# A lower bound from separate bonds, with squares for the couplings between them: one C–C σ bond and one C–O σ bond of glycolonitrile with its O–C2 bond stretched to 2.90 Å

Glycolonitrile (C₂H₃NO, SMILES OCC#N, with its heavy atoms numbered from the left), with its O–C2 bond stretched from 1.41 to 2.90 Å. Bond lengths in Å: C2–C3 1.45. We keep 4 electrons in 4 atom-centred combinations of RHF/6-31G orbitals, and freeze the other 26. They are 1 = sp(C2→C3), 2 = sp(C3→C2), 3 = p(O→C2), 4 = p(C2→O). Only the Coulomb integrals (pp|qq) and the larger exchange integrals (pq|pq) are kept, and the mean field of the others is included in h.

H = Σ h_pq E_pq + ½ Σ (pq|rs) (E_pq E_rs − δ_qr E_ps), where E_pq = a†_p↑ a_q↑ + a†_p↓ a_q↓. It is defined by these rounded integrals, in units of 10 millihartree, with h_pq = h_qp and (pq|rs) = (qp|rs) = (rs|pq). Any others are zero.
h11 = −169, h22 = −163, h33 = −121, h44 = −155, h12 = −50, h14 = −4, h24 = 1, h34 = −6
(11|11) = 81, (11|22) = 52, (11|33) = 20, (11|44) = 58, (22|22) = 85, (22|33) = 17, (22|44) = 38, (33|33) = 70, (33|44) = 23, (44|44) = 59
(14|14) = 6

Proved bounds are rounded outwards, the gaps between them come from the printed numbers, and a number after “at most” is rounded up. Means, estimates and other approximate numbers below are rounded one at a time, so a list of them can miss its exact total in the last digit, and one that shows as zero may just be small. The bounds and gains that are used to compare choices come from unrounded coefficients, so a proof with rounded ones can differ from them. Choices that are combined are tuned again together, so their gains do not simply add.

The aim is to bound the lowest energy E of 4 electrons from below, while solving nothing larger than two orbitals. Write E12 for E_pq with p = 1 and q = 2, n1 = E11, T12 = E12 + E21, d1 = n1 (n1 − 1)/2 for double occupation, and |X|² = X†X.

An exchange integral K = (pq|pq) contributes −½ K n_p n_q − 2K S_p·S_q + K P_pq to H, where S_p is the spin in orbital p and P_pq = (E_pq² + E_qp²)/2 moves a pair. Between fragments, count its first term as part of the Coulomb repulsion.

## Choosing the fragments

Keep together pairs of orbitals that form bonds in the Hartree–Fock state, and give each fragment the number of electrons that it has there, rounded:
A: orbitals 1 and 2, joined by h12 = −50, with two electrons
B: orbitals 3 and 4, joined by h34 = −6, with two electrons
Solving each bond in the mean field of the rest gives occupations near m = (0.9, 1.1, 1.1, 0.9). The potential that these put on each orbital from the other fragments is (71.5, 52.9, 36.7, 91.3). Measure each fragment's excess of electrons Q, and each bond's dipole D, from them:
QA = n1 + n2 − 2, QB = n3 + n4 − 2
DA = (n1 − n2)/2 + 0.1, DB = (n3 − n4)/2 − 0.1

Then, with the mean field's double counting as the constant,
H = −122.54 + HA + HB + W − 4 T14 + T24 − 12 S1·S4 + 6 P14
HA = −97.5 n1 − 110.1 n2 + 81 d1 + 85 d2 + 52 n1 n2 − 50 T12
HB = −84.3 n3 − 63.7 n4 + 70 d3 + 59 d4 + 23 n3 n4 − 6 T34
W = 32.5 QA QB − 28 QA DB + 10 QB DA − 14 DA DB

## A trial state

Each bond's lowest singlet comes from a 3 × 3 matrix. With the electrons created in the order of their orbitals, up before down, the fragments' states are close to
φA = 39|20⟩ + 50|↑↓⟩ − 50|↓↑⟩ + 47|02⟩, with ⟨HA⟩ ≈ −241.70 and ⟨DA²⟩ ≈ 0.42
φB = 20|20⟩ + 50|↑↓⟩ − 50|↓↑⟩ + 10|02⟩, with ⟨HB⟩ ≈ −128.60 and ⟨DB²⟩ ≈ 0.09
From the unrounded means, their product Φ has an energy of about −492.82. Mixing in a little of what the couplings do to it, in amounts that are tuned numerically with the whole of H, gives
ψ = (1 + 0.07 DA DB + 0.05 E14 − 0.03 E24 + 0.03 E41) Φ
and summing exactly over its determinants shows that E ≤ −493.10.

## A first bound

Each T lies between −2 and 2, so the hops between fragments contribute at least −10. Each P_pq − 2 S_p·S_q is at least −1, as its two parts act on different occupations, so the exchange contributes at least −6. W has only cross terms, and since 2xy ≥ −x² − y², it becomes a sum of squares once enough of each Q² and D² is added. What is added is subtracted from that fragment's Hamiltonian. The amounts are tuned numerically. A Q² costs nothing so long as the fragment still prefers its own number of electrons, but a D² costs its mean value, so the tuning keeps those small.

Completing squares exactly, with the last Q eliminated, confirms that
W + 53.2 QA² + 21.1 QB² + 6.4 DA² + 17.8 DB² ≥ 0.
Subtract from each fragment's Hamiltonian all the terms that were added for it to complete squares, and also μQ, with μ = −15, which changes nothing as the Q add up to zero. Its lowest levels with each number of electrons, rounded down, are then these.

| fragment | 0 | 1 | 2 | 3 | 4 |
| --- | --- | --- | --- | --- | --- |
| A | −242.87 | −223.99 | −244.46 | −214.40 | −224.07 |
| B | −114.58 | −125.15 | −130.95 | −128.95 | −129.58 |

Adding the lowest of each gives E ≥ −122.54 − 10 − 6 − 244.46 − 130.95 = −513.95.

The lower bound is at most 20.85 below the upper bound. Evaluating each nonnegative part in ψ shows where that slack lies.

| part | slack |
| --- | --- |
| the bound on the hops | 9.53 |
| the bound on the exchange | 6.01 |
| the quadratic form | 4.35 |
| fragment A, above its lowest level | 0.19 |
| fragment B, above its lowest level | 0.77 |

## What to improve

The couplings lower the energy from Φ to ψ by only about 0.28, as they act at second order, while this bound pays for them at first order. The cure is to use squares whose large part gives zero on Φ.

For the hops, it may help to use each bond's bonding and antibonding orbitals, which are nearly full and nearly empty unless the bond is stretched. Name them after the bond, with a star for antibonding. Before normalizing, simple ones are
A = (1, 1) and A* = (1, −1) on orbitals 1 and 2, with ⟨nA*⟩ ≈ 0.01 in φA
B = (1, 1) and B* = (1, −1) on orbitals 3 and 4, with ⟨nB*⟩ ≈ 0.45 in φB
Between the normalized orbitals, the hops are
−1.5 T(A, B) + 1.5 T(A, B*) − 2.5 T(A*, B) + 2.5 T(A*, B*)

With the best coefficients, better squares would gain this much (computed, not proved).

| better squares for | gain |
| --- | --- |
| the hops as they stand | 7.24 |
| the hops in terms of bonding and antibonding orbitals | 7.67 |
| the exchange | 4.98 |
| the dipoles | 4.40 |

Combined with the exchange and the dipoles, the two ways of treating the hops would gain about 17.65 and 17.44 in all, when tuned together. Treat the hops as they stand, the exchange and the dipoles.

Besides rounding, two things can make a proof fall short: its tuning leaves safety margins, and it doesn't split a coupling between two fragments if either unrounded part would be under a fifth of it.

## Squares for the charge transfer

Let [Q > 0] and [Q < 0] project on too many and too few electrons in the fragment of orbital p. Removing an electron from p either starts from Q > 0 or ends at Q < 0, so, summing over spin,
|α a_p [Q > 0] + τ a_q|²/α + |α′ a_p† [Q < 0] − τ a_q†|²/α′ = τ T_pq + α n_p [Q > 0] + (τ²/α) n_q + α′ (2 − n_p) [Q < 0] + (τ²/α′)(2 − n_q).
The terms with α and α′ act only on ionized fragments, whose levels have room to come down. A hop's coefficient can be split into a part τ for each of its ends, to use the room in both fragments. With tuned values, and rounding up,
−4 T14 + 25 n1 [QA > 0] + 0.64 n4 + 19(2 − n1) [QA < 0] + 0.85(2 − n4) ≥ 0
T24 + 6 n2 [QA > 0] + 0.17 n4 + 4.5(2 − n2) [QA < 0] + 0.23(2 − n4) ≥ 0

## Squares for the exchange

The spin S_p of one orbital in a bond turns the bond's singlet into its triplet. So does the anti-Hermitian spin current S_pq − S_qp, where S_pq = ½ a_p† σ a_q with σ the Pauli matrices. A combination Y of the two annihilates the singlet if, apart from its sign, the current's coefficient is the covalent amplitude divided by the sum of the ionic ones. Rounding that gives
Y1 = S1 − 0.58(S12 − S21)

For a spin S_r in another fragment, summing over components, |α Y_p + ½ τ S_r|²/α = τ S_p·S_r + α |Y_p|² + (τ²/4α) S_r², and α can grow until an excited level of p's fragment comes down to its ground state. With tuned values, and rounding up,
−12 S1·S4 + 40|Y1|² + 0.9 S4² ≥ 0

Removing a pair from orbital p, with b_p = a_p↓ a_p↑, either starts from Q > 0 in its fragment or ends at Q < −1. With brackets for the projectors on these, and e_p = 1 − n_p + d_p for an empty orbital, the squares |α b_p [Q > 0] + τ b_q|²/α + |α′ b_p† [Q < −1] + τ b_q†|²/α′ give, after rounding up,
6 P14 + 9.83 d1 [QA > 0] + 3.67 d4 + 57 e1 [QA < −1] + 0.64 e4 ≥ 0

## Squares for the dispersion

Give half of each product of two dipoles to each of its bonds. The terms of W with a dipole are then Σ D V, where the fields are
VA = 10 QB − 7 DB
VB = −28 QA − 7 DA
D doesn't vanish on a bond's state φ, but the anti-Hermitian current E_pq − E_qp excites φ in nearly the same way. So R = D + y (E_pq − E_qp) nearly annihilates it, when y minimizes the length of Rφ:
RA = DA − 0.43(E12 − E21), with ⟨|RA|²⟩ ≈ 0.001 in φA
RB = DB − 0.15(E34 − E43), with ⟨|RB|²⟩ ≈ 0.009 in φB
The current drops out of the cross term of the square w |R + V/2w|² = w |R|² + D V + V²/4w, because it commutes with V. That replaces D V by −V²/4w, a polarization energy, and subtracts w |R|² from the bond's Hamiltonian. So w can grow until that brings one of the bond's other levels down to φ. Tuning all the coefficients together gives w = 36.1 for A and w = 28.1 for B. What is left of W is its terms with two Q, which we call W′.

## The improved bound

Completing squares exactly, with the last Q eliminated, confirms that
W′ − VA²/144.4 − VB²/112.4 + 24.7 QA² + 21.2 QB² + 1.1 DA² + 0.7 DB² ≥ 0.
Subtract from each fragment's Hamiltonian all the terms that were added for it to complete squares, and also μQ, with μ = −17, which changes nothing as the Q add up to zero. Its lowest levels with each number of electrons, rounded down, are then these.

| fragment | 0 | 1 | 2 | 3 | 4 |
| --- | --- | --- | --- | --- | --- |
| A | −237.18 | −240.04 | −242.22 | −242.08 | −178.21 |
| B | −121.89 | −130.75 | −131.69 | −129.62 | −131.38 |

Adding the lowest of each gives E ≥ −122.54 − 242.22 − 131.69 = −496.45.

The lower bound is at most 3.35 below the upper bound. Evaluating each nonnegative part in ψ shows where that slack lies.

| part | slack |
| --- | --- |
| the squares for T14 | 1.20 |
| the squares for T24 | 0.39 |
| the squares for S1·S4 | 0.64 |
| the squares for P14 | 0.14 |
| the square with RA | 0.03 |
| the square with RB | 0.41 |
| the quadratic form | 0.33 |
| fragment A, above its lowest level | 0.05 |
| fragment B, above its lowest level | 0.15 |
| rounding of the total and of the rows above | 0.01 |

## Result

So −496.45 ≤ E ≤ −493.10 is proved for this Hamiltonian. The window is 3.35 wide (about 34 millihartree). Diagonalizing in floating point gives E ≈ −493.25, which isn't part of the proof.